Josephson array at offset charge 1/2 on the star lattice: moment bootstrap

On the infinite star lattice (the 3.12.12 tiling, whose triangles are joined by link bonds), each site has a phase θ and an integer charge n = −i∂/∂θ. A site has 2 triangle bonds and 1 link bond. With ν = n − 1/2 and θ_ij = θ_i − θ_j,
H = ½ Σ ν_i² − 0.2 Σ_triangle cos θ_ij − 0.02 Σ_link cos θ_ij.
Bound the ground-state energy per site, e.

Bounds and proved ranges are rounded outwards (lower ends down, upper ends up). Gaps come from the rounded bounds.

A first lower bound is an uncertainty relation. Let C + iS = 0.2 Σ_triangle exp i(θ − θ_j) + 0.02 exp i(θ − θ_link) around a site, so that C² + S² ≤ 0.1764. For A = ν − i(3/4)S, A†A ≥ 0 reads ν² ≥ ¾C − (9/16)S². A site's energy is at least ½ν² − ½C ≥ (9/32)C² − (1/8)C − 0.0496125, so e ≥ −0.064. Using instead ν² ≥ 1/4 and C ≤ 0.42 gives −0.085.

Trial states give the upper bounds 0.0607 from a mean-field product with ⟨n⟩ = 0.50 and |⟨exp iθ⟩| = 0.60; 0.0418 from a product of clusters of 3 sites.

The bootstrap works with the moments of a large periodic lattice's ground state, which stays a ground state when averaged over the space group, complex conjugation, the global phase and (θ, ν) → (−θ, −ν). Let 1 be a neighbour of site 0 across a triangle bond and 2 be a neighbour across a link bond, with a prime for another such neighbour, and average over the choices. Products are Weyl-ordered. Then
e = ½⟨ν²⟩ − 0.2⟨cos(θ₀ − θ₁)⟩ − 0.01⟨cos(θ₀ − θ₂)⟩.
Minimizing this under constraints that the ground state obeys gives a lower bound. For any operators O, the matrix ⟨O†O′⟩ is positive (positivity), and ⟨[H, O]⟩ = 0 (stationarity). As no O can lower the energy, the matrix G(O, O′) = ½⟨O†[H, O′] + O′†[H, O]⟩ is positive too (stability). For example,
⟨[H, ν₀ exp i(θ₀ − θ₁)]⟩ = −0.1 − 0.1⟨cos(θ₁ − θ₁′)⟩ − 0.01⟨cos(θ₁ − θ₂)⟩ − ⟨ν₀ν₁ cos(θ₀ − θ₁)⟩ + ⟨ν₀² cos(θ₀ − θ₁)⟩ + 0.1⟨cos(2θ₀ − 2θ₁)⟩ + 0.1⟨cos(2θ₀ − θ₁ − θ₁′)⟩ + 0.01⟨cos(2θ₀ − θ₁ − θ₂)⟩ = 0
⟨[H, ν₀ exp i(θ₀ − θ₂)]⟩ = −0.01 − 0.2⟨cos(θ₁ − θ₂)⟩ − ⟨ν₀ν₂ cos(θ₀ − θ₂)⟩ + ⟨ν₀² cos(θ₀ − θ₂)⟩ + 0.01⟨cos(2θ₀ − 2θ₂)⟩ + 0.2⟨cos(2θ₀ − θ₁ − θ₂)⟩ = 0
G(ν, ν) = 0.2⟨cos(θ₀ − θ₁)⟩ + 0.01⟨cos(θ₀ − θ₂)⟩
G(exp(iθ), exp(iθ)) = 1/2
G(ν exp(iθ), ν exp(iθ)) = 1/8 + (3/2)⟨ν²⟩ + 0.2⟨cos(θ₀ − θ₁)⟩ + 0.01⟨cos(θ₀ − θ₂)⟩
G(exp(iθ), ν exp(iθ)) = 1/4 + ⟨ν²⟩

The first rung is positivity for the operators 1, ν₀, and ν_j and exp ±iθ_0j for the 3 neighbours j of site 0. Later rungs add stationarity and stability, which grow with the moments in use, and these groups of operators (not counting any that the first rung has):
phases (22 operators): exp iθ within four steps
far (34 operators): ν and exp iθ_ij on bonds with an end within two steps
two-step (14 operators): exp iθ_ik for two-step paths ijk that contain site 0
doubles (24 operators): exp 2iθ_ij on bonds at site 0, and exp ±i(θ_ji + θ_jk) for paths ijk that contain site 0
kicks (20 operators): exp iθ_i times 1, ν_i, ν_j or exp iθ_ij on the same bonds
currents (12 operators): ν_i exp ±iθ_ij there
integers: ⟨O†N(N − 1)O′⟩ is positive for phase factors O, as N = n₀ or n₀ + n_j is a whole number
Each dual certificate is checked in interval arithmetic. Its residual is controlled by a priori bounds from ⟨ν²⟩ ≤ 0.68, which holds because e is at most the energy of n = 0.

Each row keeps the earlier constraints. Where there was a choice, the first column shows the gap that each candidate would leave, and the best was taken. Gaps to 0.0418 are relative to the best trial state's gain over the state n = 0, which is 1/8 − 0.0418 = 0.0832.
gap if added | added | moments | largest matrix | e ≥ | gap | seconds (other candidates excluded)
– | first rung | 11 | 11 | −0.0445 | 104% | 0.01
phases 104%, far 103%, two-step 103%, doubles 84%, kicks 84%, currents 84%, integers 58%, stationarity 104%, stability 104% | integers | 52 | 11 | −0.0064 | 58% | 0.02
phases 58%, far 57%, two-step 57%, doubles 41%, kicks 23%, currents 20%, stationarity 56%, stability 58% | currents | 57 | 23 | 0.0252 | 20% | 0.02
phases 17%, far 14%, two-step 14%, doubles 17%, kicks 17%, stationarity 19%, stability 17% | two-step | 134 | 37 | 0.0299 | 14% | 0.04
phases 14%, far 14%, doubles 13%, kicks 14%, stationarity 14%, stability 14% | doubles | 219 | 61 | 0.0310 | 13% | 0.08
phases 13%, far 13%, kicks 13%, stationarity 12%, stability 12% | stationarity | 219 | 61 | 0.0318 | 12% | 0.09
phases 12%, far 12%, kicks 12%, stability 12% | far | 367 | 93 | 0.0320 | 12% | 0.2
phases 12%, kicks 12%, stability 11% | stability | 545 | 93 | 0.0323 | 11% | 0.6
phases 11%, kicks 11% | kicks | 545 | 93 | 0.0326 | 11% | 0.8
– | phases | 731 | 93 | 0.0326 | 11% | 0.8
The last rung has 99 stationarity equations. Its gap is 79% without integers, 13% without currents, 12% without doubles, 12% without stability, 12% without stationarity and still 11% without any one of kicks, two-step, far or phases.

Some optimal moments of the first and last rungs follow. They are uncertified, and quantities at an optimum use their unrounded values. Extremizing a moment on the last rung, with the energy held below the best trial state's, proves a range for it. A dash marks a first-rung moment that isn't in e.
moment | first rung | last rung | proved range
⟨ν²⟩ | 0.074 | 0.271 | 0.263 to 0.299
⟨cos(θ₀ − θ₁)⟩ | 0.394 | 0.504 | 0.432 to 0.527
⟨cos(θ₀ − θ₂)⟩ | 0.25 | 0.21 | 0.002 to 0.45
⟨ν₀ν₁⟩ | – | −0.12 | −0.15 to −0.01
⟨cos(2θ₀ − 2θ₁)⟩ | – | 0.044 | 0.019 to 0.085
At the last optimum, G(exp(iθ), ν exp(iθ))² ≤ G(exp(iθ), exp(iθ)) G(ν exp(iθ), ν exp(iθ)) reads 0.521² ≤ 0.500 × 0.634. In all, 0.0326 ≤ e ≤ 0.0418.

With integers, currents, two-step, doubles and stationarity added, at other Josephson couplings:
factor | e ≥ | trial state's e | ⟨ν²⟩
1/4 | 0.1037 | 0.1070 | 0.2499 to 0.2598
1/2 | 0.0811 | 0.0871 | 0.249 to 0.272
2 | −0.081 | −0.064 | 0.282 to 0.375
4 | −0.345 | −0.314 | 0.39 to 0.56